Ground-state bootstrap of coupled anharmonic modes

On the whole of ℝ², with ħ = 1, H = ½(p_x² + p_y²) + V and
  V = 0.5x⁴ + 0.1y⁴ + xy − 0.1y³.
Bound the ground energy E₀ on both sides.

Bounds, including derived ones, are rounded outwards (lower ones down, upper ones up). Widths, growth factors and percentages come from the printed numbers, and keep two significant digits.

The partial derivatives of V are
  V_x = 2x³ + y
  V_y = 0.4y³ − 0.3y² + x
Stationarity, ⟨[H, O]⟩ = 0, gives
  O = xp_x: ⟨p_x²⟩ = 2⟨x⁴⟩ + ⟨xy⟩
  O = yp_y: ⟨p_y²⟩ = 0.4⟨y⁴⟩ − 0.3⟨y³⟩ + ⟨xy⟩
  O = p_x: 2⟨x³⟩ + ⟨y⟩ = 0
  O = p_y: 0.4⟨y³⟩ − 0.3⟨y²⟩ + ⟨x⟩ = 0
So E₀ = ⟨ε⟩, with ε = 1.5x⁴ + 0.3y⁴ − 0.25y³ + 2xy.

Every state has ⟨O†O⟩ ≥ 0, and the ground state also has ⟨O†[H, O]⟩ ≥ 0, as O cannot lower its energy. For O = ∂_x + W, with a polynomial W, these are ⟨P⟩ ≥ 0 and ⟨N⟩ ≥ 0, where
  P = xV_x + W² − W_x, N = ½V_xx − 2WV_x + 0.5|∇W|², and likewise in the other variables.

From below:
  O = ∂_x + 0.1 + 1.2x + 0.6y − 0.2x²: P₁ = 2.04x⁴ − 0.48x³ − 0.24x²y + 1.4x² + 2.44xy + 0.36y² + 0.64x + 0.12y − 1.19
  O = ∂_y − 0.4 + 0.6x + 0.5y + 0.2x²: P₂ = 0.04x⁴ + 0.4y⁴ + 0.24x³ + 0.2x²y − 0.3y³ + 0.2x² + 1.6xy + 0.25y² − 0.48x − 0.4y − 0.34
  ε − 0.5P₁ − 0.5P₂ = 0.46x⁴ + 0.1y⁴ + 0.12x³ + 0.02x²y − 0.1y³ − 0.8x² − 0.02xy − 0.305y² − 0.08x + 0.14y + 0.765
This equals 0.08 + vᵀGv, where the positive pivots of G's Gaussian elimination show that it is a sum of squares:
  v = (y², x², y, x, 1), G = [0.1, 0, −0.05, 0, −0.169; 0, 0.46, 0.01, 0.06, −0.417; −0.05, 0.01, 0.033, −0.01, 0.07; 0, 0.06, −0.01, 0.034, −0.04; −0.169, −0.417, 0.07, −0.04, 0.685], pivots ≈ 0.10, 0.46, 0.0078, 0.0098, 0.013
Hence E₀ ≥ 0.08.

From above:
  O = ∂_x + 2.2x + 0.2y: N₃ = −8.8x⁴ − 0.8x³y + 3x² − 4.4xy − 0.4y² + 2.44
  O = ∂_y + 0.2x + 1.4y: N₄ = −0.16xy³ − 1.12y⁴ + 0.12xy² + 0.84y³ − 0.4x² − 2.8xy + 0.6y² − 0.3y + 1
  −ε − 0.21N₃ − 0.31N₄ + 0.06V_x − 0.12V_y = 0.348x⁴ + 0.168x³y + 0.0496xy³ + 0.0472y⁴ + 0.12x³ − 0.0372xy² − 0.0584y³ − 0.506x² − 0.208xy − 0.066y² − 0.12x + 0.153y − 0.8224
This equals −1.17 + vᵀGv:
  v = (y², xy, x², y, x, 1), G = [0.0472, 0.0248, −0.0242, −0.0292, 0.0047, −0.0516; 0.0248, 0.0484, 0.084, −0.0233, 0.0241, −0.104; −0.0242, 0.084, 0.348, −0.0241, 0.06, −0.268; −0.0292, −0.0233, −0.0241, 0.0372, 0, 0.0765; 0.0047, 0.0241, 0.06, 0, 0.03, −0.06; −0.0516, −0.104, −0.268, 0.0765, −0.06, 0.3476], pivots ≈ 0.047, 0.035, 0.071, 0.013, 0.011, 0.014
Hence E₀ ≤ 1.17.

Give weight 1 to x and y and weight 2 to each momentum. Both conditions, for all O up to a total weight, and stationarity, for products of two such O, form a semidefinite program in the moments. Its least and greatest ⟨H⟩ bound E₀, and its duals are checked exactly. The width between the bounds is relative to the zero-point energy, E₀ − min V ≈ 1.51.

constraints | free moments | lower | upper | width | seconds
⟨V⟩ with position moments only | 14 | −0.8691 | none | — | 0.01
weight 2, without ⟨O†[H, O]⟩ ≥ 0 | 11 | 0.16 | none | — | 0.02
weight 2 (8 operators) | 17 | 0.16 | 1.06 | 0.60 | 0.03
weight 3 (16 operators) | 35 | 0.632 | 0.734 | 0.068 | 0.1
weight 4 (30 operators) | 52 | 0.64433 | 0.6498 | 0.0036 | 0.4
weight 5 (50 operators) | 85 | 0.64449153 | 0.644514 | 1.5×10⁻⁵ | 2
weight 6 (80 operators) | 115 | 0.64449231 | 0.64449236 | 3.3×10⁻⁸ | 14

Trial states give E₀ ≤ 0.737 (Hartree product) and E₀ ≤ 0.64449233 (44 oscillator states a variable). The bootstrap's upper bound passes the first at weight 3.

With constraints left out at weight 4, each bound's distance from the opposite end of the best interval, [0.64449231, 0.64449233], grows by the factor in brackets:

restriction | lower | upper
momenta appear in no product | 0.624 (×130) | 0.96 (×59)
no product of two momenta | 0.64369 (×4.9) | 0.655 (×2.0)
⟨O†O⟩ only without momenta | 0.48 (×1000) | 0.730 (×16)
⟨O†O⟩ only to weight 3 | 0.6399 (×28) | 0.696 (×9.7)
no O of weight 4 acts on y | 0.6378 (×41) | 0.700 (×10)

The same constraints bound other means. The further columns are uncertified.

mean of | certified at weight 4 | a loose optimum at weight 2, without ⟨O†[H, O]⟩ ≥ 0 | Hartree product state
x | [−0.316, −0.301] | −0.055 | −0.44
y | [0.670, 0.697] | 0.28 | 0.92
x² | [0.5051, 0.5107] | 0.85 | 0.51
y² | [1.242, 1.267] | 1.87 | 1.38
xy | [−0.465, −0.451] | −0.89 | −0.41
x⁴ | [0.6208, 0.6305] | 0.74 | 0.62
p_x² | [0.7898, 0.7965] | 0.59 | 0.83

The covariance of x and y is in [−0.264, −0.230], so they are anticorrelated. The variance of y is at least 0.756, so the dipole sum rule makes its polarizability at least 4 × 0.756² ≥ 2.286. A Gaussian with variances 0.3 and 0.5, centred at (−0.41, 0.87), gives E₀ ≤ 0.774, above the best upper bound by 8.6% of the zero-point energy.